Onsager's bound for 108 ions in a round harmonic trap

108 classical point ions move in three dimensions: 50 of kind A (charge q = 3, stiffness s = 1), 25 of kind B (charge q = 2, stiffness s = 2), 8 of kind C (charge q = 3, stiffness s = 4) and 25 of kind D (charge q = 1, stiffness s = 8). A pair at distance r has the energy qq′/r, and the trap gives each particle qsρ²/2, where ρ is its distance from the centre. Enclose the lowest energy E₀.

Bounds are rounded outwards (lower ones down, upper ones up). Percentage gaps come from the printed bounds.

Onsager's idea is to smear each charge over a ball of radius a. By Newton's theorem that can only lower the repulsions, and it adds the self-energy 3q²/(5a). The result is a charged fluid, whose energy is convex in its density, so it can't lie below the fluid's equilibrium.

The fluid. A layer that encloses the charge y balances at ρ³ = y/s, and adds (3/2)(sy²)^(1/3) per unit charge, whose integral is 0.9(sy⁵)^(1/3). Stiffer kinds lie inside, with empty gaps between them.
kind | y | ρ | energy
D | 0 to 25 | 0 to 1.462 | 384.7
C | 25 to 49 | 1.842 to 2.305 | 632.0
B | 49 to 99 | 2.904 to 3.672 | 1658.4
A | 99 to 249 | 4.626 to 6.291 | 6962.9
The total is 9638.0.

Smearing also raises a particle's trap energy by (3/10)qsa². The two costs are least at a³ = q/s, when the ball has the fluid's density, and then total 0.9q²/a. The table uses the unrounded a.
kind | a | cost each | cost in all
A | 1.4422 | 5.61623 | 280.8
B | 1 | 3.6 | 90.0
C | 0.9086 | 8.9152 | 71.3
D | 0.5 | 1.8 | 45.0
Subtracting 487.1 gives E₀ ≥ 9150.9.

The best of 300 numerical descents gives 9150.9 ≤ E₀ ≤ 9192.2. Its particles lie at these ρ:
kind | fluid | crystal | 2a | median distance to the nearest particle of any kind
A | 4.63–6.29 | 50 at 5.40–5.48 | 2.88 | 2.56
B | 2.90–3.67 | 25 at 3.16–3.25 | 2.00 | 1.94
C | 1.84–2.31 | 8 at 2.03 | 1.82 | 1.19
D | 0.00–1.46 | 1 at 0.01, 8 at 0.84–0.85, 16 at 1.20–1.25 | 1.00 | 0.84

Overlapping balls account for 0.4% of the gap (uncertified, from unrounded values): 80 AA pairs within 2.88, the closest at 2.65 (under 0.1%); 8 AB pairs within 2.44, the closest at 2.37 (under 0.1%); 2 BB pairs within 2.00, the closest at 1.97 (under 0.1%); 6 BC pairs within 1.91, the closest at 1.84 (under 0.1%); 18 CD pairs within 1.41, the closest at 1.18 (0.1%) and 61 DD pairs within 1.00, the closest at 0.80 (0.3%). The rest is the smeared crystal's energy above the fluid's. Relative to the correlation energy, 445.8, by which the crystal undercuts the 9638.0 of the fluid, the gap is 9.3%. Other shapes, each at its best size, do no better:
smearing | lower bound | gap
hollow spheres | 9126.5 | 15%
Gaussian clouds | 9134.3 | 13%
balls of one radius, 1.058 | 9087 | 24%

By the virial theorem the trap holds a third of E₀, so in any ground state its energy is between 3050.3 and 3064.1.